Closed-walk bounds for the Γ-matrix Kitaev model on a planar tiling (3.4³; 4³.6), K = (3, 2, 3)

Spins 3/2, each with five anticommuting Hermitian matrices Γ that square to 1, sit on an infinite planar tiling with the polygons (3.4³; 4³.6) around its vertices. Its 2D cell has twelve sites (A1 to A6, B1 to B6), and B2(0,−1) is B2 shifted by (0,−1) cells. Each cell's 24 bonds form three symmetry classes:
class 1, K₁ = 3: A1–B2(0,−1), A1–B6, A2–B1, A2–B4, A3–B3, A3–B5(−1,1), A4–B1, A4–B4, A5–B2, A5–B6(0,1), A6–B3(1,−1), A6–B5 (making squares)
class 2, K₂ = 2: B1–B2, B1–B3, B2–B3, B4–B5, B4–B6, B5–B6 (making triangles)
class 3, K₃ = 3: A1–A2, A1–A6(−1,0), A2–A3, A3–A5(−1,0), A4–A5, A4–A6 (making hexagons)
A site uses a different Γ for each of its bonds in H = Σ K ΓᵢΓⱼ. Bound the ground-state energy per site, e, without assuming a flux sector.

Bounds are rounded outwards (lower ones down, upper ones up). Gaps come from the printed bounds.

Kitaev's mapping turns H into free Majorana fermions with conserved bond signs uᵢⱼ = −uⱼᵢ = ±1. For the best signs, e = −⟨|ε|⟩/2, averaged over the eigenvalues ε of Mᵢⱼ = iKuᵢⱼ. Row sums show |ε| ≤ 12. The moments μₙ = ⟨εⁿ⟩ count closed walks, and odd loops cancel against their reverses. Let w₁, w₂, w₃, w₄ be the mean product of iu around these loops, from −1 (π flux) to 1:
w₁: A1–A2–B4–B6, six squares a cell
w₂: A2–B1–A4–B4, three squares a cell
w₃: A1–A2–B1–A4–B4–B6, twelve hexagons a cell
w₄: A1–A2–A3–A5(−1,0)–A4(−1,0)–A6(−1,0), one hexagon a cell
With ΣK² = 36 at A1 and 26 at B1,
  μ₂ = 31
  μ₄ = 1713 + 216w₁ + 162w₂
  μ₆ = 112194 + 30132w₁ + 21384w₂ + 5832w₃ + 729w₄
  μ₈ = 8005419 + 3285360w₁ + 2269944w₂ + 1135296w₃ + 157464w₄ + 233280v
where −1 ≤ v ≤ 1 averages the 42 further loops a cell that 8 steps can trace.

Cauchy–Schwarz gives e ≥ −√μ₂/2 ≥ −2.7839. An even polynomial that touches t = |ε| from above at 4 and 7 uses more:
  116816 + 13605t² − 158t⁴ + t⁶ − 74536t = (t − 4)²(t − 7)²(149 + 22t + t²) ≥ 0.
Averaging gives 74536⟨|ε|⟩ ≤ 380111 − 3996w₁ − 4212w₂ + 5832w₃ + 729w₄, which is at most 394880, at w₁ = −1, w₂ = −1, w₃ = 1 and w₄ = 1. So e ≥ −24680/9317 > −2.6490.

For a trial sector, take u = 1 along each bond as listed, but −1 on A4–B1, A5–B6(0,1), A6–B5, B2–B3 and A2–A3, repeated in every cell. Then w₁ = −1, w₂ = −1, w₃ = 1 and w₄ = 1, and this sector has μ₄ = 1335 and μ₆ = 67239. Hölder's inequality gives e ≤ −√(μ₂³/μ₄)/2 ≤ −2.3619, and polynomials under |ε| of degree 8, 12 and 60 give −2.5509, −2.6016 and −2.6240. An uncertified band sum is −2.6241.

Any even polynomial above |ε| on [0, 12] bounds e from below once every loop is given its worst flux. A linear program picks one of each degree, and Sturm's theorem checks it. The last two columns describe the uncertified optimum, and like the gap they use the loop relations.
degree | loop types | e ≥ | with loop relations | relative gap to −2.6240 | touches at t | w₁, w₂, w₃, w₄
2 | 0 | −2.7839 | −2.7839 | 6.1% | 5.6 | –
4 | 2 | −2.7270 | −2.7270 | 3.9% | 5.3, 12.0 | −1, −1
6 | 4 | −2.6473 | −2.6473 | 0.89% | 3.9, 7.4 | −1, −1, 1, 1
8 | 11 | −2.6473 | −2.6422 | 0.69% | 3.7, 7.2, 12.0 | −1, −1, 1, 1
10 | 32 | −2.6473 | −2.6279 | 0.15% | 2.9, 5.7, 7.9 | −1.00, −1.00, 1, 1
12 | 117 | −2.6473 | −2.6272 | 0.12% | 2.8, 5.6, 7.9, 12.0 | −1, −1, 1, 1
The 3011 loop relations at degree 12 are among the linear inequalities that follow when two loops' signs fix that of a third.

The best lower bound is the table's entry for degree 12 with loop relations, from a separate polynomial that isn't printed. So −2.6272 ≤ e ≤ −2.6240. At degree 12 with the loop relations, w₁ ≥ −0.96 would force e ≥ −2.6237, so over 98% of those squares have π flux; and w₂ ≥ −0.96 would force e ≥ −2.6236, so over 98% of those squares have π flux; and w₃ ≤ 0.96 would force e ≥ −2.6238, so over 98% of those hexagons have zero flux. Only w₁, w₂ and w₃ were tested in this way.